Relaxation rate of a birth–death process with saturable gain

A count n = 0, 1, 2, … rises by one at rate b(n) = 16(n + 1)/(n + 4) (saturable gain) and falls by one at rate d(n) = n + 0.5n(n − 1) (decay + pairwise competition). Bound the generator's gap Δ, with no cut-off on n.

Bounds are rounded outwards (lower ones down, upper ones up), and the constant B in Hardy's inequality is rounded up. Percentages come from the printed bounds.

For any observable f, the differences f(n+1) − f(n) decay under a tridiagonal matrix whose row n is −d(n), a(n) = b(n) + d(n+1), −b(n+1). Constants drop out, so its lowest level is Δ. A positive trial vector with successive ratios v(n) gives Chen's Barta-type bound Δ ≥ inf κ(n), κ = a(n) − d(n)/v(n−1) − b(n+1)v(n).
With v = 1, κ = (n³ + 10n² + 29n − 28)/[(n + 4)(n + 5)], and runs −1.4, 0.4, 13/7, 22/7, 13/3, 82/15, …. Its least value is at n = 0, and gives no bound.

From π(n+1)/π(n) = b(n)/d(n+1), the equilibrium π runs 0.021, 0.084, 0.179, 0.238, 0.218, 0.145, 0.074, 0.029, 0.0095, 0.0025, …, with median 3. Hardy's inequality gives Δ ≥ 1/(4B), where B is the largest product of a tail's probability and the resistance Σ1/(πb) between it and the median. From the unrounded π, the largest on each side are 0.0209 × 14.5 for n ≤ 0 and 0.261 × 0.919 for n ≥ 5. So Δ ≥ 1/(4 × 0.304) ≥ 0.822.

To force κ ≥ x, take p(n) = b(n+1)v(n) from the pivots p(n) = a(n) − x − b(n)d(n)/p(n−1):
n | b | d | a | p at x = 2.58, rounded down | at 2.59, up
0 | 4 | 0 | 5 | 2.42 | 2.41
1 | 6.4 | 1 | 9.4 | 4.175 | 4.155
2 | 8 | 3 | 14 | 5.671 | 5.634
3 | 64/7 | 6 | 134/7 | 6.889 | 6.817
4 | 10 | 10 | 25 | 7.904 | 7.741
5 | 32/3 | 15 | 95/3 | 8.843 | 8.408
6 | 11.2 | 21 | 39.2 | 10.02 | 8.637
7 | 128/11 | 28 | 524/11 | 12.53 | 7.323
8 | 12 | 36 | 57 | – | −4.582
As p(7) ≥ b(8), continue with v = 1. Then κ(8 + j) − 2.58 ≥ (50j³ + 1571j² + 15825j + 47676)/[50(j + 12)(j + 13)] ≥ 0, so Δ ≥ 2.58. The pivot −4.582 shows that a finite block has a level at or below 2.59, so Δ ≤ 2.59.

The same two tests, with x optimized:
pivots kept | tail v | Δ ≥ | Δ ≤ | width over the best upper bound | seconds
2 | 1 | 0.0951 | 3.85 | 145% | 0.1
3 | 1 | 1.18 | 3.33 | 83% | 0.09
5 | 1 | 2.34 | 2.82 | 19% | 0.09
7 | 1 | 2.566 | 2.625 | 2.3% | 0.09
9 | 1 | 2.58495 | 2.5888 | 0.15% | 0.09
10 | 1 | 2.58565 | 2.58643 | 0.030% | 0.1
12 | 1 | 2.58580 | 2.58583 | 0.0012% | 0.1

So 2.58580 ≤ Δ ≤ 2.58583, a width of 0.0012% of the upper bound. Hardy reaches 32% of that bound. The test function n has ⟨b⟩/Var n ≈ 9.27/2.74, about 1.31 times that bound (uncertified).